An off-centre donor in a parabolic dot

The confinement has ω_x = 2, ω_y = 2 and ω_z = 4. In effective atomic units and without spin, H = ½p² + 2(x − 2)² + 2y² + 8z² − 1/r. Enclose E, the lowest level with even parity under y → −y and odd parity under z → −z, in the 3D continuum.

Bounds, including intermediate ones, are rounded outwards (lower ones down, upper ones up), and each ε up to which W ≥ 0 is proved is rounded down. Gaps and percentages come from the printed numbers.

Expanded, H = H₀ − 1/r with H₀ = ½p² + 2ρ² + 8z² − 8x + 8, where ρ² = x² + y². Its normal modes have Ω = 2 along x; Ω = 2 along y; Ω = 4 along z, with one quantum of 4 for the odd parity. So its spectrum in the sector starts at E₀ = 8.

Dropping the harmonic terms leaves the Coulomb level n = 2, so E ≥ −1/8. Giving 0.08p² to the attraction puts its level n = 2 at −0.125/0.16. Then H₀ − 0.08p² starts at 8·√0.84 ≥ 7.3321. Together, E ≥ 6.5508. From above, the trial function r e^(−λr) with nℓ, abs(m) = 2p, 0 has ⟨H⟩ = 0.5λ² − 0.5λ + 8 + 42/λ², and λ = 3.2 gives E ≤ 15.6216.

To prove E ≥ ε, show that H − ε has no negative eigenvalue. For a share t of the kinetic energy, write H − ε = [t(p² + λ²)/2 − 1/r] + W. The bracket is diagonal in the Sturmians, which are Coulomb functions with the common exponent λ and ⟨1/r⟩ = 1. Its entries are tλn − 1, with n = radial nodes + ℓ + 1, so only the first few are negative. If W ≥ 0, then W ≥ WP(PWP)⁻¹PW for any projector P (Aronszajn), and with P on a few Sturmians that leaves a finite matrix. For one function φ, with w = ⟨s, Wφ⟩ on each Sturmian s, the determinant changes sign, so that one negative eigenvalue is lifted, if ⟨φ, Wφ⟩ + Σw²/(tλn − 1) < 0. Sturmians left out of a table have w = 0.

Take t = 0.086, λ = 4 and ε = 6.96. Then H₀ − 0.043p² starts at 8·√0.914 ≥ 7.6482. That is at least ε + tλ²/2 = 7.648, so W ≥ 0. For the single Sturmian φ with nℓ, abs(m) = 2p, 0,
  Wφ = [7.312/r − 6.96 + 2ρ² + 8z² − 8x]φ.
The table has each operator's element between s and φ at λ = 1. By scaling, w is their sum with the weights −6.96/4 = −1.74, 2/4³ = 0.03125, 8/4³ = 0.125 and −8/4² = −0.5, plus 7.312 for s = φ.
s (nℓ, abs(m)) | overlap | ρ² | z² | x | w | tλn − 1 | w²/(tλn − 1)
2p, 0 | 2 | 6 | 9 | 0 | 5.145 | −0.312 | −84.84
3p, 0 | −1 | −9 | −27/2 | 0 | −0.2288 | 0.032 | 1.636
3d, 1 | 0 | 0 | 0 | −3 | 1.500 | 0.032 | 70.31
4p, 0 | 0 | 9√10/5 | 27√10/10 | 0 | 1.245 | 0.376 | 4.122
4d, 1 | 0 | 0 | 0 | √6/2 | −0.6124 | 0.376 | 0.9974
4f, 0 | 0 | −12√10/5 | 12√10/5 | 0 | 0.7115 | 0.376 | 1.346
5p, 0 | 0 | −3√5/5 | −9√5/10 | 0 | −0.2935 | 0.72 | 0.1196
5f, 0 | 0 | 6√5/5 | −6√5/5 | 0 | −0.2516 | 0.72 | 0.08792
The last column and ⟨φ, Wφ⟩ = 5.145 add up to −1.1 < 0. That lifts the bracket's only negative entry, so E ≥ 6.96.

Now P takes all Sturmians with n ≤ N. The upper bound is Rayleigh–Ritz's in the same shells, with its own λ, and both are checked in interval arithmetic.
N | functions | λ | t | lower | upper | gap/binding | seconds, given λ
2 | 1 | 4 | 0.086 | 6.96 | 15.7 | 18 | 0.01
3 | 3 | 4 | 0.07 | 7.15 | 13.3 | 12 | 0.02
4 | 7 | 4 | 0.059 | 7.28 | 11.7 | 8.9 | 0.02
6 | 22 | 4 | 0.048 | 7.40 | 9.5 | 4.2 | 0.02
8 | 50 | 4 | 0.044 | 7.469 | 8.33 | 1.7 | 0.03
11 | 125 | 5 | 0.031 | 7.487 | 7.68 | 0.39 | 0.08
15 | 308 | 5 | 0.0302 | 7.5007 | 7.514 | 0.027 | 1
18 | 525 | 6 | 0.02261 | 7.50206 | 7.50301 | 0.0019 | 5
The binding energy obeys 0.49699 ≤ E₀ − E ≤ 0.49794, and relative gaps use its lower end. The earlier lower bounds fall short of the best upper one by 1530% (free atom), 192% (shared kinetic energy) and 109% (one-function projection).

Keeping only the lowest angular momenta, at N = 15 and the same λ, with t searched afresh:
max ℓ | its weight in ψ at N = 18 (uncertified) | lower | upper
1 | 0.0406 | 6.87 | 15.0
2 | 0.1250 | 7.13 | 12.9
3 | 0.1892 | 7.28 | 11.3
4 | 0.1988 | 7.37 | 10.1
5 | 0.1660 | 7.42 | 9.3

At N = 15 and λ = 5, a small t leaves more Sturmians with tλn < 1, and a large t makes W ≥ 0 fail sooner:
t | 1/(tλ) | W ≥ 0 is proved up to ε = | lower
0.003 | 66.7 | 7.9504 | none found
0.008 | 25.0 | 7.8679 | none found
0.02 | 10.0 | 7.6695 | 7.17
0.0302 | 6.62 | 7.5007 | 7.5007
0.06 | 3.33 | 7.0062 | 7.006

The best Ritz function's moments (uncertified), with the first trial's in brackets, are ⟨1/r⟩ ≈ 0.507 (1.60), ⟨x²⟩ ≈ 4.01 (0.146), ⟨y²⟩ ≈ 0.246 (0.146), ⟨z²⟩ ≈ 0.374 (0.439) and ⟨x⟩ ≈ 1.94 (0).

Other levels, bounded the same way:
sector | level | lower | upper | level − E ≥ | ≤
even in y, even in z | 1 | 3.4808 | 3.4831 | −4.0223 | −4.0189
odd in y, even in z | 1 | 5.5174 | 5.5203 | −1.9857 | −1.9817
odd in y, odd in z | 1 | 9.532 | 9.545 | 2.028 | 2.043

Varying the offset, which leaves E₀ the same:
offset | binding at least | at most
0.2 | 1.31099 | 1.31100
1.2 | 0.80222 | 0.80238
2 | 0.49699 | 0.49794